Frustrated array of π junctions on the ruby lattice: moment bootstrap

On the infinite ruby lattice (the 3.4.6.4 tiling), each site has a phase θ and an integer charge n = −i∂/∂θ. A site has 2 hexagon bonds and 2 triangle bonds. With θ_ij = θ_i − θ_j,
H = ½ Σ n_i² + 0.2 Σ_hexagon cos θ_ij + 0.1 Σ_triangle cos θ_ij.
Bound the ground-state energy per site, e.

Bounds and proved ranges are rounded outwards (lower ends down, upper ends up). Gaps come from the rounded bounds.

A first lower bound is an uncertainty relation. Let C + iS = −0.2 Σ_hexagon exp i(θ − θ_j) − 0.1 Σ_triangle exp i(θ − θ_j) around a site, so that C² + S² ≤ 0.36. For A = n − i(2/3)S, A†A ≥ 0 reads n² ≥ (2/3)C − (4/9)S². A site's energy is at least ½n² − ½C ≥ (2/9)C² − (1/6)C − 0.08, so e ≥ −0.11125.

Trial states give the upper bounds 0 from mean-field theory, which has n = 0; −0.0141 from a product of clusters of 4 sites.

The bootstrap works with the moments of a large periodic lattice's ground state, which stays a ground state when averaged over the space group, complex conjugation, the global phase and (θ, n) → (−θ, −n). Let 1 be a neighbour of site 0 across a hexagon bond and 2 be a neighbour across a triangle bond, with a prime for another such neighbour, and average over the choices. Products are Weyl-ordered. Then
e = ½⟨n²⟩ + 0.2⟨cos(θ₀ − θ₁)⟩ + 0.1⟨cos(θ₀ − θ₂)⟩.
Minimizing this under constraints that the ground state obeys gives a lower bound. For any operators O, the matrix ⟨O†O′⟩ is positive (positivity), and ⟨[H, O]⟩ = 0 (stationarity). As no O can lower the energy, the matrix G(O, O′) = ½⟨O†[H, O′] + O′†[H, O]⟩ is positive too (stability). For example,
⟨[H, n₀ exp i(θ₀ − θ₁)]⟩ = 0.1 + 0.1⟨cos(θ₁ − θ₁′)⟩ + 0.1⟨cos(θ₁ − θ₂)⟩ − ⟨n₀n₁ cos(θ₀ − θ₁)⟩ + ⟨n₀² cos(θ₀ − θ₁)⟩ − 0.1⟨cos(2θ₀ − 2θ₁)⟩ − 0.1⟨cos(2θ₀ − θ₁ − θ₁′)⟩ − 0.1⟨cos(2θ₀ − θ₁ − θ₂)⟩ = 0
⟨[H, n₀ exp i(θ₀ − θ₂)]⟩ = 0.05 + 0.2⟨cos(θ₁ − θ₂)⟩ + 0.05⟨cos(θ₂ − θ₂′)⟩ − ⟨n₀n₂ cos(θ₀ − θ₂)⟩ + ⟨n₀² cos(θ₀ − θ₂)⟩ − 0.05⟨cos(2θ₀ − 2θ₂)⟩ − 0.2⟨cos(2θ₀ − θ₁ − θ₂)⟩ − 0.05⟨cos(2θ₀ − θ₂ − θ₂′)⟩ = 0
G(n, n) = −0.2⟨cos(θ₀ − θ₁)⟩ − 0.1⟨cos(θ₀ − θ₂)⟩
G(exp(iθ), exp(iθ)) = 1/2
G(n exp(iθ), n exp(iθ)) = 1/8 + (3/2)⟨n²⟩ − 0.2⟨cos(θ₀ − θ₁)⟩ − 0.1⟨cos(θ₀ − θ₂)⟩
G(exp(iθ), n exp(iθ)) = 1/4 + ⟨n²⟩

The first rung is positivity for the operators 1, n₀, and n_j and exp ±iθ_0j for the 4 neighbours j of site 0. Later rungs add stationarity and stability, which grow with the moments in use, and these groups of operators (not counting any that the first rung has):
phases (25 operators): exp iθ within three steps
far (30 operators): n and exp iθ_ij on bonds with an end within one step
two-step (28 operators): exp iθ_ik for two-step paths ijk that contain site 0
doubles (44 operators): exp 2iθ_ij on bonds at site 0, and exp ±i(θ_ji + θ_jk) for paths ijk that contain site 0
kicks (26 operators): exp iθ_i times 1, n_i, n_j or exp iθ_ij on the same bonds
currents (16 operators): n_i exp ±iθ_ij there
Each dual certificate is checked in interval arithmetic. Its residual is controlled by a priori bounds from ⟨n²⟩ ≤ 0.61, which holds because e is at most the energy of n = 0.

Each row keeps the earlier constraints. Where there was a choice, the first column shows the gap that each candidate would leave, and the best was taken. Gaps to −0.0141 are relative to the best trial state's gain over the state n = 0, which is 0.0141.
gap if added | added | moments | largest matrix | e ≥ | gap | seconds (other candidates excluded)
– | first rung | 17 | 14 | −0.0701 | 397% | 0.02
phases 397%, far 370%, two-step 298%, doubles 243%, kicks 186%, currents 188%, stationarity 397%, stability 397% | kicks | 60 | 26 | −0.0403 | 186% | 0.03
phases 162%, far 186%, two-step 182%, doubles 184%, currents 186%, stationarity 177%, stability 184% | phases | 132 | 46 | −0.0370 | 162% | 0.06
far 162%, two-step 162%, doubles 162%, currents 162%, stationarity 153%, stability 161% | stationarity | 132 | 46 | −0.0357 | 153% | 0.06
far 152%, two-step 153%, doubles 153%, currents 152%, stability 147% | stability | 618 | 46 | −0.0348 | 147% | 0.6
far 146%, two-step 147%, doubles 140%, currents 135% | currents | 618 | 46 | −0.0331 | 135% | 0.6
far 132%, two-step 119%, doubles 120% | two-step | 766 | 58 | −0.0309 | 119% | 1
far 118%, doubles 108% | doubles | 1083 | 102 | −0.0293 | 108% | 3
– | far | 1445 | 130 | −0.0292 | 107% | 5
The last rung has 148 stationarity equations. Its gap is 133% without currents, 118% without two-step, 118% without doubles, 113% without phases, 113% without kicks, 111% without stability, 111% without stationarity and 108% without far.

Some optimal moments of the first and last rungs follow. They are uncertified, and quantities at an optimum use their unrounded values. Extremizing a moment on the last rung, with the energy held below the best trial state's, proves a range for it. A dash marks a first-rung moment that isn't in e, or a range that wasn't calculated.
moment | first rung | last rung | proved range
⟨n²⟩ | 0.09 | 0.08 | 0.03 to 0.18
⟨cos(θ₀ − θ₁)⟩ | −0.44 | −0.27 | −0.41 to −0.12
⟨cos(θ₀ − θ₂)⟩ | −0.27 | −0.14 | −0.23 to 0.02
⟨n₀n₁⟩ | – | −0.028 | –
⟨cos(2θ₀ − 2θ₁)⟩ | – | 0.015 | –
At the last optimum, G(exp(iθ), n exp(iθ))² ≤ G(exp(iθ), exp(iθ)) G(n exp(iθ), n exp(iθ)) reads 0.329² ≤ 0.500 × 0.312. In all, −0.0292 ≤ e ≤ −0.0141. Fitted to the last rung's moments, the operator A ≈ n₀ + 0.22i Σ_hexagon sin θ_0j + 0.11i Σ_triangle sin θ_0j + 0.017i Σ_hexagon sin 2θ_0j + 0.0022i Σ_triangle sin 2θ_0j has ⟨A†A⟩ = 0.0025 before rounding, against 0.079 for its first term alone, so its square is a nearly tight constraint.

With kicks, phases, stationarity, stability and currents added, at other Josephson couplings:
factor | e ≥ | trial state's e | ⟨n²⟩
1/4 | −0.00161 | −0.00088 | 0.0029 to 0.0063
1/2 | −0.0070 | −0.0035 | 0.010 to 0.038
2 | −0.138 | −0.078 | 0.08 to 0.48
4 | −0.443 | −0.343 | 0.28 to 0.66